Density-matrix bounds for HNCHSH as the C–N bond stretches, (8e, 7o)

The model geometry is planar Cs, with these bond lengths in Å: C–N 1.26; C–S 1.77; N–H1 1.02; C–H2 1.10; S–H3 1.35. Angles: S–C–N 131°, H2–C–N 119°, H1–N–C 114°, H3–S–C 97°. Dihedrals: S–C–N–H1 0°, H3–S–C–N 0°. From there C–N is set to r = 1.1, 1.26, 1.5, 1.8, 2.1, 2.5 and 3.1 Å, the pieces moving rigidly. At each point H is the Coulomb Hamiltonian of 8 electrons in the 7 natural orbitals of a ¹A′ CASSCF/def2-SVP solution, with 12 inner orbitals (11 a′, 1 a″) kept full. This finite model is defined by its integrals in double precision, and its lower bounds say nothing about the continuum.

Orbitals at 1.26 Å (Cs labels; main atomic weights):
1 (a″): S 3pπ
2 (a′): σ(C–N); N 2p 52%, C 2p 29%
3 (a′): σ(S–H3); S 3p 53%, H3 1s 42%
4 (a″): π(C–N); N 2p 58%, C 2p 41%
5 (a″): π*(C–N); C 2p 53%, N 2p 42%
6 (a′): σ*(S–H3); H3 1s 48%, S 3p 37%
7 (a′): σ*(C–N); N 2p 26%, C 2s 25%, C 2p 24%

E(r) is H's lowest singlet eigenvalue, in millihartree (mEh) from −491.367 hartree. The correlation energy will mean its depth below the restricted Hartree–Fock solution of H that is reached from Φ, the closed-shell determinant of these orbitals with most weight in that state. How do the lower bounds hold up along this path, and do MP2 or coupled cluster fall below them?

Energy bounds are rounded outwards (lower ones down, upper ones up), and MP2, CCSD and CCSD(T) energies towards E. The bounds' gaps, and the percentages that follow, come from the printed numbers.

⟨H⟩ is linear in the one- and two-electron density matrices (the moments), so its minimum under conditions that every state obeys is a lower bound, here certified in interval arithmetic. The minimizing moments are called the optimum. With annihilators a, occupations n = a†a and their total N, ⟨B†B⟩ ≥ 0 for any linear combination B of monomials aa (D), a†a† (Q) or a†a (G). For aaa (T1) or a†aa (T2), the three-electron terms cancel in ⟨B†B + BB†⟩ ≥ 0. The moments are spin-invariant, and obey the sum rules ⟨X(N − 8)⟩ = ⟨XS_z⟩ = 0 for X = 1 or a†a.

Full CI gives the trial state Ψ (¹A′), which is numerically exact, so the gaps below are the lower bounds' own slack.
r | natural occupations | weight of Φ | correlation energy | E ≤
1.1 Å | 2.00 1.99 1.98 1.96 0.04 0.02 0.01 | 0.96 | 64.5 | −20.041
1.26 Å | 2.00 1.98 1.98 1.93 0.07 0.02 0.02 | 0.95 | 79.8 | −79.518
1.5 Å | 2.00 1.98 1.96 1.87 0.13 0.04 0.02 | 0.91 | 108 | −40.474
1.8 Å | 2.00 1.98 1.91 1.73 0.27 0.09 0.02 | 0.82 | 146 | 46.468
2.1 Å | 2.00 1.98 1.78 1.52 0.48 0.23 0.02 | 0.67 | 152 | 109.089
2.5 Å | 2.00 1.98 1.47 1.21 0.79 0.53 0.02 | 0.42 | 136 | 143.707
3.1 Å | 2.00 1.98 1.18 1.05 0.95 0.82 0.02 | 0.25 | 134 | 152.332

Lower bounds, with each gap as a share of the correlation energy:
r | DQ | DQG | DQG+T1 | DQG+T1+T2
1.1 Å | −132.9 (175%) | −21.638 (2.5%) | −20.525 (0.75%) | −20.056 (0.023%)
1.26 Å | −238.8 (200%) | −82.05 (3.2%) | −80.336 (1.0%) | −79.565 (0.059%)
1.5 Å | −325 (263%) | −45.24 (4.4%) | −42.186 (1.6%) | −40.760 (0.26%)
1.8 Å | −396 (303%) | 37.73 (6.0%) | 43.35 (2.1%) | 45.546 (0.63%)
2.1 Å | −465 (378%) | 99.77 (6.1%) | 105.69 (2.2%) | 107.825 (0.83%)
2.5 Å | −522 (489%) | 137.05 (4.9%) | 142.086 (1.2%) | 143.152 (0.41%)
3.1 Å | −576 (544%) | 149.22 (2.3%) | 151.752 (0.43%) | 152.203 (0.096%)
mean seconds | 0.04 | 0.08 | 0.2 | 1.3

Next is the DQG optimum, uncertified. An eigenvalue is the least value of a condition's mean square over B with coefficients of norm 1 (– if above −10⁻⁵).
r | DQG gap | largest difference from Ψ's occupations | T1 eigenvalue | T2 eigenvalue | gap closed by T1
1.1 Å | 1.597 | 0.0030 | −0.0010 | −0.0017 | 70%
1.26 Å | 2.532 | 0.0058 | −0.0023 | −0.0035 | 68%
1.5 Å | 4.766 | 0.012 | −0.0066 | −0.010 | 64%
1.8 Å | 8.738 | 0.011 | −0.015 | −0.024 | 64%
2.1 Å | 9.319 | 0.067 | −0.025 | −0.042 | 64%
2.5 Å | 6.657 | 0.043 | −0.040 | −0.067 | 76%
3.1 Å | 3.112 | 0.048 | −0.057 | −0.098 | 81%

At 1.26 Å, Ψ has the leading weights |2222000⟩ 0.946, |2220200⟩ 0.028, |2202020⟩ 0.0099 (digits are occupations of that point's natural orbitals, in order). The DQG optimum violates T1, for example on orbitals 1 [S 3pπ], 4 [π(C–N)] and 5 [π*(C–N)]. Take B₁ = a₄↑a₁↓a₁↑ and B₂ = a₅↓a₅↑a₄↑ (braces are anticommutators).
rounded mean of | Ψ | DQG
{B₁†, B₁} = n₁↑n₁↓n₄↑ + (1−n₁↑)(1−n₁↓)(1−n₄↑) = 1 − n₁↑ − n₁↓ − n₄↑ + n₁↑n₁↓ + n₁↑n₄↑ + n₁↓n₄↑ | 0.9659 | 0.9635
{B₂†, B₂} = n₄↑n₅↑n₅↓ + (1−n₄↑)(1−n₅↑)(1−n₅↓) | 0.0005 | −0.0001
{B₁†, B₂} = [n₄↑ + (1−n₄↑)]a†₁↑a†₁↓a₅↓a₅↑ = a†₁↑a†₁↓a₅↓a₅↑ | −0.0113 | −0.0245
The last column's −0.0001 for B₂ is already impossible, and the cross term makes it worse. For B = B₁ + 24B₂, ⟨B†B + BB†⟩ = 0.9635 − 576×0.0001 − 48×0.0245 = −0.2701, against 0.7115 in Ψ. Alone, this 2×2 block gives E ≥ −82.02, closing 1.2% of the gap.

That optimum also violates T2, for example on orbitals 2 [σ(C–N)], 4 [π(C–N)] and 5 [π*(C–N)]. Take B₁ = a†₂↓a₅↓a₄↑ and B₂ = a†₂↑a₅↑a₄↑.
rounded mean of | Ψ | DQG
{B₁†, B₁} = (1−n₂↓)n₄↑n₅↓ + n₂↓(1−n₄↑)(1−n₅↓) = n₂↓ − n₂↓n₄↑ − n₂↓n₅↓ + n₄↑n₅↓ | 0.0030 | 0.0018
{B₂†, B₂} = (1−n₂↑)n₄↑n₅↑ + n₂↑(1−n₄↑)(1−n₅↑) | 0.0013 | 0.0010
{B₁†, B₂} = −[n₄↑ + (1−n₄↑)]a†₂↑a†₅↓a₅↑a₂↓ = −a†₂↑a†₅↓a₅↑a₂↓ | −0.0015 | −0.0020
In the last column the cross term's size exceeds the Cauchy–Schwarz limit √(0.0018×0.0010) = 0.0013. For B = B₁ + B₂, ⟨B†B + BB†⟩ = 0.0018 + 0.0010 − 2×0.0020 = −0.0012, against 0.0013 in Ψ. Alone, this 2×2 block gives E ≥ −82.03, closing 0.8% of the gap.

At 2.1 Å, where the DQG gap is largest in mEh, Ψ has the leading weights |2222000⟩ 0.671, |2220200⟩ 0.170, |2211110⟩ 0.066. The DQG optimum violates T1, for example on orbitals 3 [σ(C–N)], 4 [π(C–N)], 5 [π*(C–N)] and 6 [σ*(C–N)]. Take B₁ = a₆↓a₆↑a₃↑ and B₂ = a₆↑a₅↑a₄↓.
rounded mean of | Ψ | DQG
{B₁†, B₁} = n₃↑n₆↑n₆↓ + (1−n₃↑)(1−n₆↑)(1−n₆↓) = 1 − n₃↑ − n₆↑ − n₆↓ + n₃↑n₆↑ + n₃↑n₆↓ + n₆↑n₆↓ | 0.002 | 0.000
{B₂†, B₂} = n₄↓n₅↑n₆↑ + (1−n₄↓)(1−n₅↑)(1−n₆↑) | 0.001 | −0.003
{B₁†, B₂} = −[n₆↑ + (1−n₆↑)]a†₃↑a†₆↓a₅↑a₄↓ = −a†₃↑a†₆↓a₅↑a₄↓ | 0.000 | −0.013
The last column's −0.003 for B₂ is already impossible, and the cross term makes it worse. For B = B₁ + B₂, ⟨B†B + BB†⟩ = 0.000 − 0.003 − 2×0.013 = −0.029, against 0.003 in Ψ. Alone, this 2×2 block gives E ≥ 100.91, closing 12% of the gap.

That optimum also violates T2, for example on orbitals 3 [σ(C–N)], 4 [π(C–N)], 5 [π*(C–N)] and 6 [σ*(C–N)]. Take B₁ = a†₃↓a₅↑a₄↑ and B₂ = a†₅↓a₆↑a₅↑.
rounded mean of | Ψ | DQG
{B₁†, B₁} = (1−n₃↓)n₄↑n₅↑ + n₃↓(1−n₄↑)(1−n₅↑) = n₃↓ − n₃↓n₄↑ − n₃↓n₅↑ + n₄↑n₅↑ | 0.002 | 0.001
{B₂†, B₂} = n₅↑(1−n₅↓)n₆↑ + (1−n₅↑)n₅↓(1−n₆↑) | 0.001 | −0.001
{B₁†, B₂} = −[n₅↑ + (1−n₅↑)]a†₄↑a†₅↓a₆↑a₃↓ = −a†₄↑a†₅↓a₆↑a₃↓ | 0.000 | −0.013
The last column's −0.001 for B₂ is already impossible, and the cross term makes it worse. For B = B₁ + B₂, ⟨B†B + BB†⟩ = 0.001 − 0.001 − 2×0.013 = −0.026, against 0.003 in Ψ. Alone, this 2×2 block gives E ≥ 100.66, closing 9.6% of the gap.

At 3.1 Å, Ψ has the leading weights |2222000⟩ 0.250, |2211110⟩ 0.231, |2220200⟩ 0.216. The DQG optimum violates T1, for example on orbitals 3 [σ(C–N)], 4 [π(C–N)], 5 [π*(C–N)] and 6 [σ*(C–N)]. Take B₁ = a₅↓a₅↑a₃↑ and B₂ = a₆↓a₅↑a₄↑.
rounded mean of | Ψ | DQG
{B₁†, B₁} = n₃↑n₅↑n₅↓ + (1−n₃↑)(1−n₅↑)(1−n₅↓) = 1 − n₃↑ − n₅↑ − n₅↓ + n₃↑n₅↑ + n₃↑n₅↓ + n₅↑n₅↓ | 0.372 | 0.481
{B₂†, B₂} = n₄↑n₅↑n₆↓ + (1−n₄↑)(1−n₅↑)(1−n₆↓) | 0.156 | 0.025
{B₁†, B₂} = [n₅↑ + (1−n₅↑)]a†₃↑a†₅↓a₆↓a₄↑ = a†₃↑a†₅↓a₆↓a₄↑ | −0.240 | −0.177
In the last column the cross term's size exceeds the Cauchy–Schwarz limit √(0.481×0.025) = 0.110. For B = B₁ + 2B₂, ⟨B†B + BB†⟩ = 0.481 + 4×0.025 − 4×0.177 = −0.127, against 0.036 in Ψ. Alone, this 2×2 block gives E ≥ 149.35, closing 4.2% of the gap.

MP2, CCSD (iterated from the CISD amplitudes) and CCSD(T) are floating-point values for the same H, on the restricted Hartree–Fock solution that Φ relaxes to. A value below a lower bound is marked with the first rung that shows it. A – means that the method was not run, the reference being too poor, or did not converge. Unmarked values lie above E.
r | HOMO–LUMO gap (hartree) | MP2 | CCSD | CCSD(T)
1.1 Å | 0.77 | −4.3 | −19.949 | −19.964
1.26 Å | 0.65 | −60.4 | −79.25 | −79.31
1.5 Å | 0.51 | −16.3 | −39.30 | −39.65
1.8 Å | 0.40 | 90.9 | 52.6 | 46.82
2.1 Å | 0.39 | 223.8 | 125.9 | 93.3 < DQG
2.5 Å | 0.45 | 260.0 | – | –
3.1 Å | 0.47 | 268.9 | – | –
CCSD(T) is below this H's exact energy at 2.1 Å, by at least 107.825 − 93.3 = 14.525 mEh (9.6% of the correlation energy).

One point's lower bound and another's upper bound enclose E(3.1 Å) − E(1.26 Å), which the trial energies put at 231.85.
conditions | at least | at most | width over that
DQG | 149.22 − (−79.518) = 228.738 | 152.332 − (−82.05) = 234.382 | 2.4%
DQG+T1 | 151.752 − (−79.518) = 231.27 | 152.332 − (−80.336) = 232.668 | 0.60%
DQG+T1+T2 | 152.203 − (−79.518) = 231.721 | 152.332 − (−79.565) = 231.897 | 0.076%
DQG proves that 1.26 Å is the lowest of these points in this orbital space, whereas DQ cannot rule out 1.1 Å, 1.5 Å, 1.8 Å, 2.1 Å, 2.5 Å or 3.1 Å.